From density inequalities to an energy bound: W⁵⁸⁺

W⁵⁸⁺ (sulfur-like tungsten) has 16 electrons and a fixed nucleus, with H = Σᵢ(−½∇ᵢ² − 74/rᵢ) + W (continuum, nonrelativistic, atomic units), where W sums 1/rᵢⱼ over 120 pairs. A state with density ρ has kinetic energy T ≥ K∫ρ^(5/3) with K = 2.235 (Lieb–Thirring, with Frank, Hundertmark, Jex and Nam's constant), and ⟨W⟩ ≥ D(ρ) − C∫ρ^(4/3) with C = 1.68 (Lieb–Oxford), where D is the Hartree energy. Use them to bound W⁵⁸⁺'s lowest energy E.

Bounds are rounded outwards (lower ones down, upper ones up). Gaps and percentages come from the printed numbers.

The Hartree–Fock determinant [Ne] 3s² 3p⁴ ³P gives E ≤ −11692. It has T = 11692 against K∫ρ^(5/3) = 8468, and a repulsion 151 below its Hartree energy against the allowance C∫ρ^(4/3) = 320 (ρ spherically averaged). So Lieb–Thirring gives away 3224, or 28% of T, and Lieb–Oxford 169.

Without W, Lieb–Thirring gives E ≥ −1.471 × 74² × 16^(1/3) ≥ −20298, where the exact shells give −74²(2/2 + 8/8 + 6/18) ≥ −12778. To keep W, use D(ρ) ≥ ∫Vρ − D(σ), which drops D(ρ − σ) ≥ 0. Here σ is a sum of Gaussians of charges q and radii a, with the potential V = Σq erf(r/a)/r. Then E ≥ 16μ − D(σ) + ∫min[Kρ^(5/3) − Cρ^(4/3) − (74/r − V + μ)ρ], minimized over ρ at each point. With (q, a) = (0.15, 0.0021), (0.94, 0.0098), (3.6, 0.03), (11.3, 0.08) and μ = −300, E ≥ −18974. That is still 6196 below the bare shells.

Instead, apply Lieb–Thirring only to a share ε of T, just to tame the concave term, and keep the rest exact. As f(ρ) = εKρ^(5/3) − Cρ^(4/3) ≥ −C²ρ/(4εK), that costs about εT + 16C²/(4εK) = 11692ε + 5.05/ε, which suggests ε ≈ 0.021. The full bound is best at ε = 0.021, which leaves 16 electrons in h = −0.4895∇² − 74/r + V − C²/(0.084K), a shift of about 15.0. Then (q, a) = (1.3, 0.012), (6.6, 0.051), (8.1, 0.15) gives D(σ) ≤ 1216.0 (the unrounded sum of self-energies near 56.2, 341, 174 and cross terms near 185, 79.0, 381) and, per electron, the lower bounds 1s² −2542.5, 2s² −555.1, 2p⁶ −539.8, 3s² −234.0, 3p⁴ −228.3, so E ≥ −10815.2 − 1216.0 ≥ −12032.

A better line under f is a tangent to its convex envelope g, taken at the local value of σ: f(ρ) ≥ g(σ) + g′(σ)(ρ − σ). For ε = 0.027, g = f above ρ = (C/(2εK))³ = 2697, where the determinant has about 5.2 electrons. Now h = −0.4865∇² − 74/r + V + g′(σ), with (q, a) = (0.18, 0.0063), (1.2, 0.014), (6.8, 0.052), (7.9, 0.16). The tables give its terms at a few radii (adding V's parts as rounded), and then its filled levels beside the unscreened ones.

r | σ | V | g′(σ)
0.01 | 66300 | 18 + 83 + 146 + 56 = 303 | 74.1
0.02 | 18000 | 9 + 57 + 141 + 55 = 262 | 10.4
0.05 | 3760 | 4 + 24 + 112 + 54 = 194 | −10.5
0.1 | 449 | 2 + 12 + 68 + 49 = 131 | −11.7
0.2 | 72.6 | 0.9 + 6.0 + 34.0 + 36.5 = 77.4 | −11.7
0.5 | 0.0199 | 0.4 + 2.4 + 13.6 + 15.8 = 32.2 | −11.7

subshell | electrons | −74²/(1.946n²) | determinant's orbital energy | level ≥
1s | 2 | −2814 | −2524 | −2509.0
2s | 2 | −703 | −548 | −552.2
2p | 6 | −703 | −532 | −539.2
3s | 2 | −313 | −222 | −231.3
3p | 4 | −313 | −216 | −226.2

With D(σ) ≤ 1203.6 (the unrounded sum of self-energies near 2.05, 41.0, 355, 156 and cross terms near 15.9, 26.4, 10.0, 171, 66.6, 360) and ∫[σg′(σ) − g(σ)] ≤ 63.7, E ≥ −10725.0 − 1203.6 − 63.7 ≥ −11993. Other shares, with σ refitted, give:

ε | constant shift: E ≥ | tangent: E ≥ | gain
0.007 | −12345 | −12345 | none
0.01 | −12164 | −12163 | 1
0.05 | −12251 | −12038 | 213
0.1 | −12875 | −12204 | 671

Evaluating each step in the determinant splits the gap (uncertified):

step | constant, ε = 0.021 | tangent, ε = 0.027
Lieb–Oxford | 169.0 | 169.0
Lieb–Thirring on εT | 67.7 | 87.0
replacing f by a line | 98.5 | 41.4
D(ρ − σ) | 0.3 | 0.1
the rest (orbital relaxation, mesh and rounding) | 4.5 | 3.5

The pointwise, constant and tangent bounds miss the determinant by 62%, 2.9% and 2.6% of its energy. In the last, Lieb–Oxford causes 56% of the gap. The bound −11993 closes 72% of the bare shells' gap. Onsager's smearing, which needs no share of T, gives the best bound, E ≥ −11827. The pointwise, constant and tangent bounds took 0.4, 0.5 and 3 seconds, but the constant one started from the σ of Onsager's bound, which took 1.